The monomer–dimer gas on a three-dimensional net with coordination 4

The infinite net has sites A to E in each cell (r₁,r₂,r₃). The bonds are A–B, A–C(−1,0,0), A–D, A–D(0,0,−1), B–C, B–E, B–E(0,0,−1), C–D(1,−1,0), C–E(0,−1,0), D–E and their translates, where a bare letter means cell 0. Dimers cover bonds, no two sharing a site, with activity z = 1/2. Bound the pressure p = lim (ln Z)/N per site.

Bounds are rounded outwards (lower ones down, upper ones up). Gaps and percentages come from the printed numbers.

By Heilmann–Lieb the matching polynomial's roots are real, with squares x ≤ 4(4 − 1) = 12. So p is the mean of g(x) = ½ ln(1 + (1/2)x), whose derivatives alternate in sign. By Godsil, ⟨xᵏ⟩ counts closed walks of length 2k on the tree of self-avoiding paths.

From A, B, D or E, the paths of 1, 2, … steps number 4, 12, 36, 104, 308, and the closed walks of 2, 4, … steps 4, 4² + 4×3 = 28, 4³ + 2×4×12 + 4×3² + 36 = 232, then 2088 and 19748.
From C, the paths of 1, 2, … steps number 4, 12, 36, 108, 308, and the closed walks of 2, 4, … steps 4, 4² + 4×3 = 28, 4³ + 2×4×12 + 4×3² + 36 = 232, then 2092 and 19848.
With two rings of 4 bonds per cell, the mean first departs from that on the tree of all non-reversing paths at k = 4: 2092 − 8×2/5 = 10444/5.

For k = 0, 1, …, the moments mₖ = ⟨xᵏ⟩ begin 1, 4, 28, 232, 10444/5, 19768, 967196/5, 9694824/5. The means of (12 − x)xᵏ begin 8, 20, 104, 3476/5, 26488/5, 218884/5.

A Gauss, Radau or Lobatto rule replaces the spectrum by a few weighted nodes with the same moments up to order K, fixing none, one or both ends of x's range as nodes. The others are the roots of a polynomial that is orthogonal under the weight which vanishes at those ends. The rule integrates a Hermite interpolant of g, whose remainder has one sign, so rules with a node at 0 give lower bounds and the others upper bounds.
K = 1: Lobatto gives (2/3) g(0) + (1/3) g(12), so p ≥ 0.324.
   Gauss gives g(4), so p ≤ 0.550.
K = 2: Radau gives (3/7) g(0) + (4/7) g(7), so p ≥ 0.429.
   Radau gives (16/19) g(5/2) + (3/19) g(12) ≈ 0.34144 + 0.15362, so p ≤ 0.496.
K = 3: Lobatto gives (9/26) g(0) + (125/221) g(26/5) + (3/34) g(12) ≈ 0 + 0.362 + 0.086, so p ≥ 0.448.
   Gauss, from the roots of x² − 10x + 12, gives 0.6387 g(5 − √13) + 0.3613 g(5 + √13) ≈ 0.1689 + 0.3014, so p ≤ 0.471.
K = 4: Radau, from the roots of 45x² − 581x + 1457, gives (393/1457) g(0) + 0.4823 g(3.407) + 0.248000 g(9.50456) ≈ 0 + 0.2398 + 0.2169, so p ≥ 0.4567.
   Radau, from the roots of 135x² − 1088x + 965, gives 0.54886 g(1.0147) + 0.39766 g(7.0446) + (393/7349) g(12) ≈ 0.11261 + 0.30004 + 0.05203, so p ≤ 0.4647.
K = 5: Lobatto, from the roots of 4825x² − 52580x + 105699, gives 0.2332 g(0) + 0.4385 g(2.659) + 0.29392 g(8.2383) + 0.03439 g(12) ≈ 0 + 0.18541 + 0.23998 + 0.03346, so p ≥ 0.4588.
   Gauss, from the roots of 1965x³ − 31200x² + 121919x − 69956, gives 0.4527 g(0.6905) + 0.368473 g(5.12274) + 0.17883 g(10.065) ≈ 0.06713 + 0.23401 + 0.16069, so p ≤ 0.4619.
K = 6: Radau, from the roots of 87445x³ − 1643360x² + 8716855x − 11366884, gives 0.19586 g(0) + 0.37989 g(1.9408) + 0.28992 g(6.4204) + 0.13433 g(10.432) ≈ 0 + 0.1288 + 0.2084 + 0.1227, so p ≥ 0.4599.
   Radau, from the roots of 92435x³ − 1276480x² + 4194305x − 1924124, gives 0.4025 g(0.5458) + 0.3504 g(4.214) + 0.2242 g(9.050) + 0.02288 g(12) ≈ 0.0486 + 0.1986 + 0.1916 + 0.0223, so p ≤ 0.4611.

Gaps are relative to the last row's midpoint, p ≈ 0.460, and some odd K are skipped.
K | p ≥ | p ≤ | gap/p
6 | 0.4599 | 0.4611 | 0.26%
7 | 0.46022 | 0.46068 | 0.10%
8 | 0.46037 | 0.46056 | 0.041%
10 | 0.460449 | 0.460480 | 0.0067%
12 | 0.4604613 | 0.4604663 | 0.0011%
14 | 0.46046324 | 0.46046412 | 0.00019%
15 | 0.46046345 | 0.46046382 | 8.0×10⁻⁵%
These rules and 16 exact moments took 4 s. The Mayer series begins 1 − 7/4 + 29/6 − 2611/160 ≈ −12.24, with growing terms. At K = 8, knowing only x ≤ 24 gives p ≤ 0.46062, and having no ceiling p ≤ 0.46068, which multiply the gap by 1.3 and 1.6.

The covered share of the sites is ρ = ⟨zx/(1 + zx)⟩. Its derivatives in x alternate too, and the rules without the top node are Padé approximants. These are the first few.
ρ ≤ 4z/(1 + 4z) ≤ 0.6667
ρ ≥ 4z/(1 + 7z) ≥ 0.4444
ρ ≤ (4z + 12z²)/(1 + 10z + 12z²) ≤ 0.5556
ρ ≥ (180z + 1064z²)/(45 + 581z + 1457z²) ≥ 0.5087
ρ ≤ (7860z + 69780z² + 69956z³)/(1965 + 31200z + 121919z² + 69956z³) ≤ 0.5304
K = 15 gives 0.5238596 ≤ ρ ≤ 0.5238642. The Bethe approximation, which ignores rings, gives p ≈ 0.46024, and that lies 0.049% of p below the lower bound. As z → ∞, the upper rule for ½⟨ln x⟩ puts the entropy of close-packed dimers at most 0.3297 per site, where the Brègman–Kahn–Lovász bound ln(4!)/8 is 0.3973.